Density-matrix bounds for triplet stannylene (SnH₂) as H1–Sn–H2 bends, (6e, 6o)

The model geometry, chosen for the triplet, is C2v, with these bond lengths in Å: each Sn–H 1.72. Angle: H1–Sn–H2 119°. From there the angle H1–Sn–H2 is set to θ = 90°, 105°, 120°, 135°, 150°, 165° and 180°. At each point H is the Coulomb Hamiltonian of 6 electrons in the 6 natural orbitals of a ³B₁ CASSCF/def2-TZVP (core potential on Sn) solution, with 9 inner orbitals (4 a₁, 1 a₂, 2 b₁, 2 b₂) kept full. This finite model is defined by its integrals in double precision, and its lower bounds say nothing about the continuum.

Orbitals at 120° (C2v labels; main atomic weights):
1 (a₁): σ(Sn–H); Sn 5s 54%, H 1s 40%
2 (b₂): σ(Sn–H); H 1s 59%, Sn 5p 39%
3 (a₁): on Sn; Sn 5p 58%, Sn 5s 28%
4 (b₁): Sn 5pπ
5 (a₁): σ*(Sn–H); H 1s 44%, Sn 5p 34%
6 (b₂): σ*(Sn–H); Sn 5p 54%, H 1s 40%

E(θ) is H's lowest triplet eigenvalue, in millihartree (mEh) from −214.451 hartree. The correlation energy will mean its depth below Φ, the high-spin determinant of these orbitals with most weight in that state. How do the lower bounds hold up along this path, and what do they prove about its shape?

Energy bounds are rounded outwards (lower ones down, upper ones up). The gaps and percentages that follow come from the printed numbers, and are rounded up where marked ≤.

⟨H⟩ is linear in the one- and two-electron density matrices (the moments), so its minimum under conditions that every state obeys is a lower bound, here certified in interval arithmetic. The minimizing moments are called the optimum. With annihilators a, occupations n = a†a and their total N, ⟨B†B⟩ ≥ 0 for any linear combination B of monomials aa (D), a†a† (Q) or a†a (G). For aaa (T1) or a†aa (T2), the three-electron terms cancel in ⟨B†B + BB†⟩ ≥ 0. With S_z = S = 1, the sum rules are ⟨X(N↑ − 4)⟩ = ⟨X(N↓ − 2)⟩ = ⟨XS₊⟩ = 0 for X = 1 or a†a.

Full CI gives the trial state Ψ (³B₁), which is numerically exact, so the gaps below are the lower bounds' own slack.
θ | natural occupations | weight of Φ | correlation energy | E ≤
90° | 1.98 1.95 1.01 1.00 0.03 0.03 | 0.96 | 36.7 | −22.555
105° | 1.98 1.96 1.00 1.00 0.03 0.03 | 0.96 | 35.2 | −32.184
120° | 1.98 1.96 1.00 1.00 0.04 0.02 | 0.96 | 35.0 | −34.673
135° | 1.98 1.96 1.00 1.00 0.04 0.02 | 0.96 | 35.9 | −31.092
150° | 1.97 1.95 1.00 1.00 0.05 0.02 | 0.96 | 37.9 | −22.096
165° | 1.97 1.94 1.00 1.00 0.07 0.02 | 0.95 | 42.0 | −8.759
180° | 1.95 1.93 1.00 1.00 0.10 0.02 | 0.93 | 51.1 | 1.934

Lower bounds, with each gap as a share of the correlation energy:
θ | DQ | DQG | DQG+T1 | DQG+T1+T2
90° | −38.85 (44%) | −23.966 (3.8%) | −22.674 (0.32%) | −22.559 (0.011%)
105° | −47.77 (44%) | −33.676 (4.2%) | −32.289 (0.30%) | −32.187 (0.0085%)
120° | −50.08 (44%) | −36.214 (4.4%) | −34.801 (0.37%) | −34.677 (0.011%)
135° | −46.45 (43%) | −32.706 (4.5%) | −31.253 (0.45%) | −31.097 (0.014%)
150° | −37.64 (41%) | −23.716 (4.3%) | −22.287 (0.50%) | −22.102 (0.016%)
165° | −24.53 (38%) | −10.250 (3.6%) | −8.948 (0.45%) | −8.764 (0.012%)
180° | −15.77 (35%) | 0.747 (2.3%) | 1.764 (0.33%) | 1.932 (≤ 0.0040%)
mean seconds | 0.06 | 0.1 | 0.2 | 1.0

Next is the DQG optimum, uncertified. An eigenvalue is the least value of a condition's mean square over B with coefficients of norm 1 (– if above −10⁻⁵).
θ | DQG gap | largest difference from Ψ's occupations | T1 eigenvalue | T2 eigenvalue | gap closed by T1
90° | 1.411 | 0.0026 | −0.0035 | −0.0059 | 92%
105° | 1.492 | 0.0025 | −0.0039 | −0.0065 | 93%
120° | 1.541 | 0.0018 | −0.0037 | −0.0057 | 92%
135° | 1.614 | 0.0021 | −0.0035 | −0.0056 | 90%
150° | 1.620 | 0.0022 | −0.0035 | −0.0056 | 88%
165° | 1.491 | 0.0022 | −0.0039 | −0.0064 | 87%
180° | 1.187 | 0.0029 | −0.0039 | −0.0068 | 86%

At 120°, Ψ has the leading weights |221100⟩ 0.964, |111111⟩ 0.0072, |201120⟩ 0.0060 (digits are occupations of that point's natural orbitals, in order). The DQG optimum violates T1, for example on orbitals 2 [σ(Sn–H)], 3 [on Sn] and 5, 6 [σ*(Sn–H)]. Take B₁ = a₆↓a₅↓a₂↑ and B₂ = a₆↓a₃↓a₂↑ (braces are anticommutators).
rounded mean of | Ψ | DQG
{B₁†, B₁} = n₂↑n₅↓n₆↓ + (1−n₂↑)(1−n₅↓)(1−n₆↓) = 1 − n₂↑ − n₅↓ − n₆↓ + n₂↑n₅↓ + n₂↑n₆↓ + n₅↓n₆↓ | 0.0063 | 0.0070
{B₂†, B₂} = n₂↑n₃↓n₆↓ + (1−n₂↑)(1−n₃↓)(1−n₆↓) | 0.0081 | 0.0049
{B₁†, B₂} = [n₂↑n₆↓ − (1−n₂↑)(1−n₆↓)]a†₅↓a₃↓ = −(1 − n₂↑ − n₆↓)a†₅↓a₃↓ | 0.0069 | 0.0071
In the last column the cross term's size exceeds the Cauchy–Schwarz limit √(0.0070×0.0049) = 0.0059. For B = B₁ − B₂, ⟨B†B + BB†⟩ = 0.0070 + 0.0049 − 2×0.0071 = −0.0023, against 0.0006 in Ψ. Alone, this 2×2 block gives E ≥ −36.167, closing 3.0% of the gap.

That optimum also violates T2, for example on orbitals 2 [σ(Sn–H)], 3 [on Sn] and 5, 6 [σ*(Sn–H)]. Take B₁ = a†₂↓a₆↑a₅↑, B₂ = a†₃↓a₆↑a₂↑ and B₃ = a†₅↓a₆↑a₂↑.
rounded mean of | Ψ | DQG
{B₁†, B₁} = (1−n₂↓)n₅↑n₆↑ + n₂↓(1−n₅↑)(1−n₆↑) = n₂↓ − n₂↓n₅↑ − n₂↓n₆↑ + n₅↑n₆↑ | 0.9646 | 0.9684
{B₂†, B₂} = n₂↑(1−n₃↓)n₆↑ + (1−n₂↑)n₃↓(1−n₆↑) | 0.0094 | 0.0087
{B₃†, B₃} = n₂↑(1−n₅↓)n₆↑ + (1−n₂↑)n₅↓(1−n₆↑) | 0.0090 | 0.0056
{B₁†, B₂} = [n₆↑ + (1−n₆↑)]a†₃↓a†₅↑a₂↓a₂↑ = a†₃↓a†₅↑a₂↓a₂↑ | −0.0637 | −0.0709
{B₁†, B₃} = −[n₆↑ + (1−n₆↑)]a†₅↑a†₅↓a₂↓a₂↑ = −a†₅↑a†₅↓a₂↓a₂↑ | 0.0762 | 0.0730
{B₂†, B₃} = −[n₂↑n₆↑ − (1−n₂↑)(1−n₆↑)]a†₅↓a₃↓ = (1 − n₂↑ − n₆↑)a†₅↓a₃↓ | −0.0027 | −0.0030
For B = B₁ + 4B₂ − 8B₃, the last column gives ⟨B†B + BB†⟩ = 0.9684 + 16×0.0087 + 64×0.0056 − 8×0.0709 − 16×0.0730 + 64×0.0030 = −0.0772, against 0.1350 in Ψ. Alone, this 3×3 block gives E ≥ −36.192, closing 1.4% of the gap.

At 150°, where the DQG gap is largest in mEh, Ψ has the leading weights |221100⟩ 0.958, |201120⟩ 0.010, |111111⟩ 0.0087. The DQG optimum violates T1, for example on orbitals 1, 2 [σ(Sn–H)], 4 [on Sn] and 5 [σ*(Sn–H)]. Take B₁ = a₅↓a₄↑a₂↑ and B₂ = a₅↓a₂↑a₁↑.
rounded mean of | Ψ | DQG
{B₁†, B₁} = n₂↑n₄↑n₅↓ + (1−n₂↑)(1−n₄↑)(1−n₅↓) = 1 − n₂↑ − n₄↑ − n₅↓ + n₂↑n₄↑ + n₂↑n₅↓ + n₄↑n₅↓ | 0.0059 | 0.0050
{B₂†, B₂} = n₁↑n₂↑n₅↓ + (1−n₁↑)(1−n₂↑)(1−n₅↓) | 0.0046 | 0.0043
{B₁†, B₂} = −[n₂↑n₅↓ − (1−n₂↑)(1−n₅↓)]a†₄↑a₁↑ = (1 − n₂↑ − n₅↓)a†₄↑a₁↑ | −0.0048 | −0.0057
In the last column the cross term's size exceeds the Cauchy–Schwarz limit √(0.0050×0.0043) = 0.0046. For B = B₁ + B₂, ⟨B†B + BB†⟩ = 0.0050 + 0.0043 − 2×0.0057 = −0.0021, against 0.0009 in Ψ. Alone, this 2×2 block gives E ≥ −23.692, closing 1.5% of the gap.

That optimum also violates T2, for example on orbitals 4 [on Sn] and 5, 6 [σ*(Sn–H)]. Take B₁ = a†₆↑a₆↓a₄↓ and B₂ = a†₆↑a₆↓a₅↓.
rounded mean of | Ψ | DQG
{B₁†, B₁} = n₄↓(1−n₆↑)n₆↓ + (1−n₄↓)n₆↑(1−n₆↓) = n₆↑ − n₄↓n₆↑ + n₄↓n₆↓ − n₆↑n₆↓ | 0.0074 | 0.0054
{B₂†, B₂} = n₅↓(1−n₆↑)n₆↓ + (1−n₅↓)n₆↑(1−n₆↓) | 0.0027 | 0.0012
{B₁†, B₂} = [(1−n₆↑)n₆↓ − n₆↑(1−n₆↓)]a†₄↓a₅↓ = −(n₆↑ − n₆↓)a†₄↓a₅↓ | 0.0032 | 0.0034
In the last column the cross term's size exceeds the Cauchy–Schwarz limit √(0.0054×0.0012) = 0.0025. For B = B₁ − 2B₂, ⟨B†B + BB†⟩ = 0.0054 + 4×0.0012 − 4×0.0034 = −0.0034, against 0.0054 in Ψ. Alone, this 2×2 block gives E ≥ −23.703, closing 0.8% of the gap.

At 180°, Ψ has the leading weights |221100⟩ 0.926, |121110⟩ 0.026, |201120⟩ 0.025. The DQG optimum violates T1, for example on orbitals 1, 2 [σ(Sn–H)] and 5 [σ*(Sn–H)]. Take B₁ = a₂↓a₂↑a₁↓ and B₂ = a₅↓a₅↑a₁↓.
rounded mean of | Ψ | DQG
{B₁†, B₁} = n₁↓n₂↑n₂↓ + (1−n₁↓)(1−n₂↑)(1−n₂↓) = 1 − n₁↓ − n₂↑ − n₂↓ + n₁↓n₂↑ + n₁↓n₂↓ + n₂↑n₂↓ | 0.932 | 0.939
{B₂†, B₂} = n₁↓n₅↑n₅↓ + (1−n₁↓)(1−n₅↑)(1−n₅↓) | 0.026 | 0.023
{B₁†, B₂} = [n₁↓ + (1−n₁↓)]a†₂↑a†₂↓a₅↓a₅↑ = a†₂↑a†₂↓a₅↓a₅↑ | −0.153 | −0.155
In the last column the cross term's size exceeds the Cauchy–Schwarz limit √(0.939×0.023) = 0.147. For B = B₁ + 6B₂, ⟨B†B + BB†⟩ = 0.939 + 36×0.023 − 12×0.155 = −0.093, against 0.032 in Ψ. Alone, this 2×2 block, the better of two tried, gives E ≥ 0.870, closing 10% of the gap.

One point's lower bound and another's upper bound enclose E(180°) − E(120°), which the trial energies put at 36.607.
conditions | at least | at most | width over that
DQG | 0.747 − (−34.673) = 35.42 | 1.934 − (−36.214) = 38.148 | 7.5%
DQG+T1 | 1.764 − (−34.673) = 36.437 | 1.934 − (−34.801) = 36.735 | 0.81%
DQG+T1+T2 | 1.932 − (−34.673) = 36.605 | 1.934 − (−34.677) = 36.611 | 0.016%
DQG proves that 120° is the lowest of these points in this orbital space, whereas DQ cannot rule out 90°, 105°, 135° or 150°.